Ising model on the pyrochlore lattice, with J₁, J₃, J₃′, J₄ and h

The infinite pyrochlore lattice has sites (0,0,0), (1,1,0), (1,0,1), (0,1,1), repeated with periods (2,2,0), (2,0,2) and (0,2,2), with metric R² = x² + y² + z². Each site has a spin σ = ±1, and H = Σ J σᵢσⱼ − Σ h σᵢ, counting each pair once, with couplings labelled by symmetry class.

class | R² | example | pairs per site
1 | 2 | (0,0,0) to (1,1,0) | 3
3 | 8 | (0,0,0) to (−2,2,0), no site at its midpoint | 3
3′ | 8 | (0,0,0) to (2,2,0), a site at its midpoint | 3
4 | 10 | (0,0,0) to (−3,1,0) | 6

Bound the ground-state energy per site, E₀, for (J₁, J₃, J₃′, J₄, h) = (4, 1, −1, −1, 3), (−20, −5, −8, 12, 1), (−20, −18, 9, 12, 56), (20, 4, 4, −1, 34) and (5, 4, 3, −5, 4).

With spatial averages M = ⟨σ⟩ and C = ⟨σᵢσⱼ⟩, the energy per site is E = 3J₁C₁ + 3J₃C₃ + 3J₃′C₃′ + 6J₄C₄ − hM. An inequality that holds in every state of a small cluster can be averaged over all the cluster's symmetry images. That makes it a linear constraint on these moments in any configuration, periodic or not. Below, a, b, c, … are the values on a cluster's sites, in order, and brackets give the classes of their pairs. Each step adds a constraint that the last optimum violates, and minimizes E again. The steps were picked from a wider search, with the final certificate known.

For (4, 1, −1, −1, 3), E = −3M + 12C₁ + 3C₃ − 3C₃′ − 6C₄. Term by term, E ≥ −27 at the moments (M, C₁, C₃, C₃′, C₄) = (1, −1, −1, 1, 1).
On the pair a (0,0,0), b (1,1,0) [in class 1], L₁ = ⟨(1−a)(1−b)⟩ = 1 − 2M + C₁ ≥ 0. It was −2 at the last optimum; now linear programming gives E ≥ −24 at (0, −1, −1, 1, 1).
On the equilateral triangle a (0,0,0), b (1,1,0), c (1,0,1) [all pairs in class 1], ⟨(a+b+c)²⟩ = 3 + 6C₁ ≥ 1, as the sum is odd, so L₂ = 1 + 3C₁ ≥ 0. It was −2; now E ≥ −17 at (1/3, −1/3, −1, 1, 1).
On (0,0,0), (−3,1,0), (0,1,1) [ac in class 1; ab, bc in 4], (a−b+c)² ≥ 1 gives L₃ = 1 + C₁ − 2C₄ ≥ 0. It was −4/3; now E ≥ −13 at (1/3, −1/3, −1, 1, 1/3).
On (0,0,0), (2,2,0), (2,0,2) [bc in 3; ab, ac in 3′], (b+c−a)² ≥ 1 gives L₄ = 1 + C₃ − 2C₃′ ≥ 0. It was −2; now E ≥ −10 at (1/3, −1/3, −1, 0, 1/3).
On (0,0,0), (−2,2,0), (−2,0,2) [all pairs in class 3], (a+b+c)² ≥ 1 gives L₅ = 1 + 3C₃ ≥ 0. It was −2; now E ≥ −9 at (1/3, −1/3, −1/3, 1/3, 1/3).
On the regular tetrahedron a (0,0,0), b (1,1,0), c (1,0,1), d (0,1,1) [all pairs in class 1], ⟨(a+b+c+d−1)²⟩ = 5 − 8M + 12C₁ ≥ 1, so L₆ = 1 − 2M + 3C₁ ≥ 0. It was −2/3; now E ≥ −8 at (0, −1/3, −1/3, 1/3, 1/3).
The certificate is E + 8 = (3/2)L₂ + 3L₃ + (3/2)L₄ + (1/2)L₅ + (3/2)L₆, in which no term is negative. From above, a search of periodic cells suggests σ = −1 only at (0,0,0), (1,5,0), (1,0,1), (3,2,1), (2,3,1), (0,5,1), (0,2,2), (1,3,2), with periods (2,0,2), (2,4,−2), (−2,4,2) (16-site cell). Per cell 32 of 48, 32 of 48, 16 of 48 and 32 of 96 pairs are antiparallel, which matches the optimum, so E₀ = −8.
Relative to the ordering energy (a uniformly random configuration’s energy minus this one’s), 8, the gap went 238%, 200%, 113%, 63%, 25%, 13%, 0, and dropping one constraint reopens it to 38% (L₂), 50% (L₃), 25% (L₄), 13% (L₅) or 13% (L₆). For general couplings the multipliers are (2J₁ + 2J₄ − h)/2 on L₂, −3J₄ on L₃, −3J₃′/2 on L₄, (2J₃ + J₃′)/2 on L₅ and h/2 on L₆. Varying J₃ alone, the proof holds for J₃ ≥ 1/2.

For (−20, −5, −8, 12, 1), E = −M − 60C₁ − 15C₃ − 24C₃′ + 72C₄. With L₁ to L₆, E ≥ −172 at (1, 1, 1, 1, −1).
On (0,0,0), (−3,1,0) [in class 4], L₇ = ⟨(1−a)(1−b)⟩ = 1 − 2M + C₄ ≥ 0. It was −2; now E ≥ −171 at (0, 1, 1, 1, −1).
On (3,−1,0), (0,0,0), (1,1,0) [bc in 1; ac in 3; ab in 4], (a+b−c)² ≥ 1 gives L₈ = 1 − C₁ − C₃ + C₄ ≥ 0. It was −2; now E ≥ −95 at (0, 1/3, −1/3, 1/3, −1).
On (3,−1,0), (0,0,0), (2,2,0) [bc in 3′; ab, ac in 4], (a+b+c)² ≥ 1 gives L₉ = 1 + C₃′ + 2C₄ ≥ 0. It was −2/3; now E ≥ −547/6 at (1/6, 2/3, −1/3, 1/3, −2/3).
On the tetrahedron a (2,−1,1), b (1,0,1), c (0,0,0), d (−1,−1,0) [ab, bc, cd in 1; da in 4], one of a = b, b = c, c = d, d ≠ a must fail. Their failure rates obey 3(1 − C₁)/2 + (1 + C₄)/2 ≥ 1, or L₁₀ = 2 − 3C₁ + C₄ ≥ 0. It was −2/3; now E ≥ −598/7 at (1/7, 3/7, −1/7, 3/7, −5/7).
On the tetrahedron a (0,1,1), b (0,0,0), c (3,−1,0), d (3,2,1) [ab in 1; bc, cd, da in 4], one of a = b, b ≠ c, c ≠ d, d ≠ a must fail. Their failure rates obey (1 − C₁)/2 + 3(1 + C₄)/2 ≥ 1, or L₁₁ = 2 − C₁ + 3C₄ ≥ 0. It was −4/7; now E ≥ −313/4 at (1/4, 1/2, 0, 1/2, −1/2).
The certificate is E + 313/4 = 12L₄ + (1/2)L₇ + 27L₈ + (109/16)L₁₀ + (201/16)L₁₁. Take σ = −1 only where x + y − z ≡ 0 mod 8 (8-site cell). Per cell 6 of 24, 12 of 24, 6 of 24 and 36 of 48 pairs are antiparallel, which matches the optimum, so E₀ = −313/4.
Relative to the ordering energy, 313/4, the gap went 120%, 119%, 21%, 17%, 9.2%, 0, and dropping one constraint reopens it to 15% (L₄), 0.64% (L₇), 35% (L₈), 12% (L₁₀) or 9.2% (L₁₁). The simpler choice of σ = −1 only where z ≡ 1 mod 2 (4-site cell) has moments (0, −1/3, 1, 1, −1/3), so the certificate's nonzero terms are L₇ = 2/3, L₁₀ = 8/3 and L₁₁ = 4/3, and it lies (1/2)·(2/3) + (109/16)·(8/3) + (201/16)·(4/3) = 141/4 above the lower bound.

For (−20, −18, 9, 12, 56), E = −56M − 60C₁ − 54C₃ + 27C₃′ + 72C₄. With L₁ to L₁₁, E ≥ −125 at (1, 1, 1, −1, 1).
On (0,0,0), (2,2,0) [in class 3′], L₁₂ = ⟨(1−a)(1−b)⟩ = 1 − 2M + C₃′ ≥ 0. It was −2; now E ≥ −91 at (1/3, 5/9, 1/9, −1/3, −1/3).
On (0,0,0), (1,1,0), (2,2,0) [ab, bc in 1; ac in 3′], (a−b+c)² ≥ 1 gives L₁₃ = 1 − 2C₁ + C₃′ ≥ 0. It was −4/9; now E ≥ −269/3 at (1/3, 1/3, 1/3, −1/3, −1/3).
On a (3,−1,0), b (0,0,0), c (1,1,0), d (2,2,0) [bc, cd in 1; ac in 3; bd in 3′; ab, ad in 4], ⟨(a+b−c+d−1)²⟩ = 5 − 4M − 4C₁ − 2C₃ + 2C₃′ + 4C₄ ≥ 1, so L₁₄ = 2 − 2M − 2C₁ − C₃ + C₃′ + 2C₄ ≥ 0. It was −2/3; now E ≥ −419/5 at (1/5, −1/5, 1, −3/5, −1/5).
On a (2,1,−1), b (2,−2,0), c (0,0,0), d (0,1,1), e (2,0,2), add these lines, whose means follow the arrows:
  −(a + b + d + e) → −4M
  cd → C₁
  −2bc → −2C₃
  ad + be → 2C₃′
  2ab + ae → 3C₄
  de − ac → 0, in a further class 2, with R² = 6
Over 2⁵ states the least sum is −4, so L₁₅ = 4 − 4M + C₁ − 2C₃ + 2C₃′ + 3C₄ ≥ 0. It was −4/5; now E ≥ −82 at (1/2, 0, 1, 0, 0).
On a (3,−1,0), b (0,0,0), c (1,1,0), d (2,2,0), e (2,−1,1), f (1,0,1), g (0,1,1), k (1,−1,2), l (2,0,2), add:
  −2(b + c + e + f + g + k + l) → −14M
  bc + bf + bg + cf + cg + ef + ek + el + fg + fk + fl + kl → 12C₁
  −6dl → −6C₃
  bl + ck + eg → 3C₃′
  6ad → 6C₄
  be + bk + ce + cl + gk + gl − 6al → 0, in class 2
Over 2⁹ states the least sum is −11, so L₁₆ = 11 − 14M + 12C₁ − 6C₃ + 3C₃′ + 6C₄ ≥ 0. It was −2; now E ≥ −163/2 at (1/4, 0, 1, −1/2, 0).
The certificate is E + 163/2 = (159/8)L₈ + (45/2)L₁₄ + (15/8)L₁₅ + (1/4)L₁₆ + (51/8)(1 − C₃). Take σ = −1 only at (0,0,0), (1,1,0), (−2,2,0), (−1,3,0), (0,1,1), (2,3,1), (0,−2,2), (−2,0,2), (3,1,2), (1,3,2), (0,−1,3), (2,1,3), with periods (4,4,0), (4,0,4), (0,4,4) (32-site cell). Per cell 48 of 96, 0 of 96, 72 of 96 and 96 of 192 pairs are antiparallel, which matches the optimum, so E₀ = −163/2.
Relative to the ordering energy, 163/2, the gap went 53%, 12%, 10%, 2.8%, 0.61%, 0, and dropping one constraint reopens it to 15% (L₈), 10% (L₁₄), 0.71% (L₁₅) or 0.61% (L₁₆). As C₄ = (5/4)L₈ − (1/2)L₁₄ + (1/4)L₁₅ − (5/4)(1 − C₃), any configuration within ε of E₀ has −(10/51)ε ≤ C₄ ≤ (2/15)ε.

For (20, 4, 4, −1, 34), E = −34M + 60C₁ + 12C₃ + 12C₃′ − 6C₄. With L₁ to L₁₆, E ≥ −38 at (0, −1/3, −1/3, −1, 1/3).
On the sites of L₉, (b+c−a)² ≥ 1 gives L₁₇ = 1 + C₃′ − 2C₄ ≥ 0. It was −2/3; now E ≥ −36 at (0, −1/3, −1/3, −1, 0).
On the sites of L₄, (a+b+c)² ≥ 1 gives L₁₈ = 1 + C₃ + 2C₃′ ≥ 0. It was −4/3; now E ≥ −30 at (0, −1/3, −1/3, −1/3, 1/3).
On the sites of L₁₆, add:
  −(b + c + e + g + k + l) − 2f → −8M
  8(bf + fl) + 2(cf + ef + fg + fk) + bc + bg + cg + ek + el + kl → 30C₁
  6dl → 6C₃
  7bl + 6bd + ck + eg → 15C₃′
  −6(ab + ad) → −12C₄
  6df + be + bk + ce + cl + gk + gl − 6(af + al) → 0, in class 2
Over 2⁹ states the least sum is −17, so L₁₉ = 17 − 8M + 30C₁ + 6C₃ + 15C₃′ − 12C₄ ≥ 0. It was −4; now E ≥ −28 at (1/3, −1/9, −1/3, −1/3, 1/3).
The certificate is E + 28 = (9/4)L₅ + 15L₆ + (9/4)L₁₈ + (1/2)L₁₉. Take σ = −1 only at (0,0,0), (0,1,1), (2,0,2), (1,3,2), (3,0,3), (0,3,3), (1,1,4), (1,0,5), with periods (4,0,0), (0,4,0), (2,2,4) (16-site cell). Per cell 32 of 48, 32 of 48, 32 of 48 and 48 of 96 pairs are antiparallel, and the moments are (0, −1/3, −1/3, −1/3, 0), so E₀ = −28.
Relative to the ordering energy, 28, the gap went 36%, 29%, 7.1%, 0, and dropping one constraint reopens it to 16% (L₅), 36% (L₆), 4.8% (L₁₈) or 7.1% (L₁₉). The simpler choice of σ = −1 only where 2x + y ≡ 0, 1 mod 4 (8-site cell) has moments (0, −1/3, −1/3, −1/3, −1/3), so the certificate's nonzero term is L₁₉ = 4, and it lies (1/2)·4 = 2 above the lower bound.

For (5, 4, 3, −5, 4), E = −4M + 15C₁ + 12C₃ + 9C₃′ − 30C₄. With L₁ to L₁₉, E ≥ −194/9 at (2/9, −5/27, −1/3, −5/27, 11/27).
On a (1,1,0), b (2,2,0), c (1,0,1), d (0,1,1), e (3,2,1), f (2,3,1), g (2,0,2), k (3,1,2), l (2,1,3) [ab, ac, ad, be, bf, cd, cg, ef, ek, gk, gl, kl in 1; ae, af, ag, bc, bd, bk, ck, cl, dg, eg, el, fk in 2; ak, bg, ce, df, dl, fl in 3; al, bl, cf, de, dk, fg in 4], ⟨(a+b+c−d+e−f+g+k−l)²⟩ = 9 + 12C₃ − 12C₄ ≥ 1, so L₂₀ = 2 + 3C₃ − 3C₄ ≥ 0. It was −2/9; now E ≥ −104/5 at (1/5, −1/5, −4/15, −1/5, 2/5).
On a (0,−1,−1), b (3,0,−1), c (3,−1,0), d (0,0,0), e (2,2,0), f (0,1,1), g (2,0,2), add:
  ad + bc + df → 3C₁
  eg → C₃
  af + de + dg → 3C₃′
  −(ab + ac + bd + bg + cd + ce) → −6C₄
  ef + fg − (be + cg) → 0, in class 2
  ae + ag − (bf + cf) → 0, in a further class 5, with R² = 14
Over 2⁷ states the least sum is −3, so L₂₁ = 3 + 3C₁ + C₃ + 3C₃′ − 6C₄ ≥ 0. It was −13/15; now E ≥ −37/2 at (1/2, 0, −1/6, 1/18, 1/2).
On a (0,0,0), b (1,1,0), c (2,2,0), d (1,0,1), e (0,1,1), f (4,1,1), g (3,2,1), k (2,3,1), l (1,4,1), m (2,0,2), o (3,1,2), p (0,2,2), r (1,3,2), s (2,1,3), t (1,2,3), u (1,1,4), add:
  −(a + b + d + e) − 2(c + m + p) → −10M
  4(bc + dm + ep + go + kr + st) + ab + ad + ae + gk + os + rt − (cg + ck + mo + ms + pr + pt) → 24C₁
  3(cm + cp + mp) + gt + ks + or → 12C₃
  2(ac + am + ap) + fk + fs + gl + lt + ou + ru → 12C₃′
  −(bf + bl + df + du + el + eu) − 3(bs + bt + dk + dr + eg + eo) − 4(cs + ct + gp + km + mr + op) → −48C₄
  bm + bp + cd + ce + dp + em + gr + gs + ko + kt + ot + rs − (cf + cl + co + cr + fm + gm + kp + lp + mt + mu + ps + pu) → 0, in class 2
  fr + ft + gu + ku + lo + ls − (ag + ak + ao + ar + as + at) → 0, in class 5
Over 2¹⁶ states the least sum is −26, so L₂₂ = 13 − 5M + 12C₁ + 6C₃ + 6C₃′ − 24C₄ ≥ 0. It was −13/6; now E ≥ −266/15 at (−1/15, −1/3, −1/3, 1/9, 1/3).
On a (2,1,−1), b (1,2,−1), c (0,0,0), d (1,1,0), e (2,2,0), f (1,0,1), g (0,1,1), k (3,2,1), l (2,3,1), m (2,0,2), o (3,1,2), p (0,2,2), r (1,3,2), add:
  11(fm + gp) + 9(ko + lr) + 5(cf + cg) + 2(cd + de + df + dg + fg) → 60C₁
  2(em + ep + mp) → 6C₃
  6(ag + bf) + 5(cm + cp) + 2ce → 24C₃′
  −6(ao + br) − 9(fl + fr + gk + go + kp + lm + mr + op) → −84C₄
  2(dm + dp + ef + eg + fp + gm) − 6(ak + bl) → 0, in class 2
  6(ap + bm) − 3(ck + cl + co + cr) → 0, in class 5
Over 2¹³ states the least sum is −42, so L₂₃ = 7 + 10C₁ + C₃ + 4C₃′ − 14C₄ ≥ 0. It was −8/9; now E ≥ −158/9 at (1/9, −5/27, −1/3, −1/27, 1/3).
The certificate is E + 158/9 = (14/9)L₅ + (2/5)L₂₀ + (17/15)L₂₁ + (4/5)L₂₂ + (1/5)L₂₃. Take σ = −1 only where 3x − z ≡ 0, 1, 3, 4 mod 10 (20-site cell). Per cell 32 of 60, 40 of 60, 32 of 60 and 40 of 120 pairs are antiparallel, and the moments are (1/5, −1/15, −1/3, −1/15, 1/3), so −158/9 ≤ E₀ ≤ −82/5. The gap, (17/15)·(4/15) + (4/5)·(4/5) + (1/5)·(16/15) = 52/45, comes from L₂₁ = 4/15, L₂₂ = 4/5 and L₂₃ = 16/15. The search did not close it.
Relative to the ordering energy, 82/5, the gap went 31%, 27%, 13%, 8.1%, 7.0%, and dropping one constraint widens it to 8.7% (L₅), 8.1% (L₂₀), 11% (L₂₁), 13% (L₂₂) or 8.1% (L₂₃). The simpler choice of σ = −1 only at (0,0,0), (1,5,0), (1,0,1), (3,2,1), (2,3,1), (0,5,1), (0,2,2), (1,3,2), with periods (2,0,2), (2,4,−2), (−2,4,2) (16-site cell) has moments (0, −1/3, −1/3, 1/3, 1/3), so the certificate's nonzero terms are L₂₁ = 2/3 and L₂₂ = 1, and it lies (17/15)·(2/3) + (4/5)·1 = 14/9 above the lower bound.

The searches whose results were kept took 4 s.